Temple's bound for an excited level of Li₂He₂H₄¹³⁺ as a piece of the face-centred cubic lattice

Nuclei 1–8, of charges 3, 2, 3, 1, 1, 2, 1, 1, are fixed at (0,1,0), (0,2,1), (1,0,0), (1,2,0), (1,3,1), (2,0,1), (2,1,0) and (3,1,1), in units of 0.6/√2. An electron in ℝ³, at distances r₁, …, r₈ from them, has H = −½Δ − 3/r₁ − 2/r₂ − 3/r₃ − 1/r₄ − 1/r₅ − 2/r₆ − 1/r₇ − 1/r₈ in atomic units. We enclose the lowest level E that transforms like x−y under Cs, about the centroid, from a trial function's mean ⟨H⟩ and variance σ².

Bounds are rounded outwards (lower ones down, upper ones up), and gaps come from the printed numbers. Each basis's ⟨H⟩ and Eckart's numerator are rounded up, and ρ and Eckart's denominator down.

The point group Cs makes the sites within {1,3}, {2,6}, {4,7} and {5,8} equivalent. The distances, which the sums use unrounded, are
site | to 1 | to 2 | to 3 | to 4 | to 5 | to 6 | to 7 | to 8 | others' charge/distance, summed
1 | 0 | 0.6 | 0.6 | 0.6 | 1.04 | 1.04 | 0.849 | 1.34 | 14.8
2 | 0.6 | 0 | 1.04 | 0.6 | 0.6 | 1.2 | 1.04 | 1.34 | 14.6
4 | 0.6 | 0.6 | 0.849 | 0 | 0.6 | 1.04 | 0.6 | 1.04 | 18.1
5 | 1.04 | 0.6 | 1.34 | 0.6 | 0 | 1.34 | 1.04 | 1.2 | 13.4

All trial functions below have E's symmetry. If ρ is at most the next level of that symmetry, then ⟨(H−E)(H−ρ)⟩ ≥ 0, so E ≥ ⟨H⟩ − σ²/(ρ − ⟨H⟩) once ⟨H⟩ < ρ. Birman–Schwinger with N Sturmian shells on each of the 8 sites and a bounded tail certifies these floors under the first three such levels:
N | lowest | second | third | time
2 | −22.1 | −18.6 | −15.1 | 50 ms
4 | −17.1 | −12.4 | −9.95 | 80 ms
6 | −16.7 | −11.6 | −9.60 | 0.2 s
8 | −16.6 | −11.5 | −9.55 | 1.0 s
9 | −16.51 | −11.38 | −9.541 | 2.0 s
So take ρ = −11.4.

As a first trial function u, add up
5e^(−2rᵢ²) + 10e^(−15rᵢ²) for i = 1, and its negative for i = 3;
2e^(−2rᵢ²) + 5e^(−15rᵢ²) for i = 2, and its negative for i = 6;
3e^(−2rᵢ²) + 2e^(−15rᵢ²) for i = 4, and its negative for i = 7;
−e^(−2rᵢ²) + e^(−15rᵢ²) for i = 5, and its negative for i = 8.
With T = −½Δ and V = T − H, normalized u has ⟨T⟩ = 7.26, ⟨V⟩ = 23.01, ‖Tu‖² = 140.5, 2⟨Tu,Vu⟩ = 480.2 and ⟨V²⟩ = 631.1. So ⟨H⟩ is in [−15.75, −15.74] and σ² = ‖Hu‖² − ⟨H⟩² ≈ 140.5 − 480.2 + 631.1 − 248.0, from unrounded integrals, is at most 43.4, which gives E ≥ −15.75 − 43.4/4.34 ≥ −25.8.

Now give each site Gaussians with exponents 0.15×2.5ʲ, j = 0–32 for s, 0–16 for p, 0–7 for d and 2–5 for f, and keep their combinations of that symmetry; the interval integrals take 98 s. Temple uses the Ritz vector, and Lehmann's bound is Temple's maximized over the basis, which grows in j or in angular momentum, whichever gives the smaller σ². The split is the percentage of σ² within 0.03 of a site, from 0.03 to 0.3, and beyond 0.3 (uncertified).
basis | size | ⟨H⟩ | σ² ≤ | split | Temple | Lehmann | its gap/(−E)
s, j≤4 | 20 | −16.09 | 31.8 | 37/52/11 | −22.9 | −20.4 | 26%
s, j≤7 | 32 | −16.32 | 18.2 | 72/19/9 | −20.1 | −18.5 | 13%
s, j≤11 | 48 | −16.334 | 6.19 | 47/26/27 | −17.59 | −17.27 | 5.7%
sp, j≤11 | 192 | −16.462 | 2.79 | 96/3/1 | −17.02 | −16.79 | 2.0%
sp, j≤16 | 272 | −16.4625 | 0.378 | 74/16/10 | −16.538 | −16.525 | 0.38%
sp, j≤21 | 292 | −16.4625 | 0.130 | 25/47/28 | −16.489 | −16.485 | 0.14%
spd, j≤21 | 452 | −16.46395 | 0.0322 | 88/8/4 | −16.4704 | −16.4699 | 0.036%
spd, j≤26 | 472 | −16.46395 | 0.00707 | 47/34/19 | −16.4654 | −16.4651 | 0.0070%
spdf, j≤26 | 584 | −16.463980 | 0.00338 | 87/7/6 | −16.46465 | −16.46461 | 0.0038%
spdf, j≤32 | 608 | −16.463980 | 0.000690 | 37/36/27 | −16.46412 | −16.46409 | 0.00067%
In the last row Temple's bound is 0.000690/5.06 ≈ 0.00014 under ⟨H⟩, and beats the Sturmian floor −16.51.

Raising the top exponent from 3576 to 349246 divides σ² by 7.4 and lifts Temple's bound by 0.48, while the unrounded ⟨H⟩ moves by 3×10⁻⁵. A missing cusp costs variance in proportion to (charge × ψ)² at the site. The best ψ has |ψ| = 2.1 at {1,3}, |ψ| = 1.3 at {2,6}, |ψ| = 0.68 at {4,7} and |ψ| = 0.31 at {5,8}, which, counting every site, predicts shares of 84%, 14%, 1% and <1%; within 0.03 of the sites, the row sp, j≤11 has 83%, 16%, 1% and <1%. In the row s, j≤7, Lehmann's vector cuts Temple's error, measured from −16.463980, 1.8-fold although only 75% of it is the wanted state; 22% is the last row's second Ritz state, at −11.3.

Leaving out some of the 608 functions moves the two unrounded bounds as follows:
left out | ⟨H⟩ rises by | Lehmann falls by
j>11 | 2.8×10⁻⁵ | 0.31
exponents up to 0.375 | 9.9×10⁻⁸ | 7.0×10⁻⁷
p | 0.0021 | 0.044
d | 0.00084 | 0.0099
f | 2.4×10⁻⁵ | 0.00049
those on {1,3} | 0.18 | 0.17
those on {2,6} | 0.040 | 0.16
those on {4,7} | 0.0035 | 0.071
those on {5,8} | 0.00070 | 0.0073

The second level's floor from N = 2, −18.6, is under E itself and can't serve as ρ. With ρ = −12.4 from N = 4, Temple's last gap would be 0.00017 in place of 0.00014. Lehmann's method with two levels under ρ = −9.55 gives E ≥ −16.46406. Its floor for the second level of this symmetry, with the second Ritz value, puts that level in [−11.31292, −11.31264], which is [5.15106, 5.15142] above E. By Eckart's inequality, at most (⟨H⟩ − E)/(ρ − E) ≤ 8.0×10⁻⁵/5.06 ≤ 1.6×10⁻⁵ of the last Ritz vector's squared norm lies outside the true state. Altogether −16.46406 ≤ E ≤ −16.46398.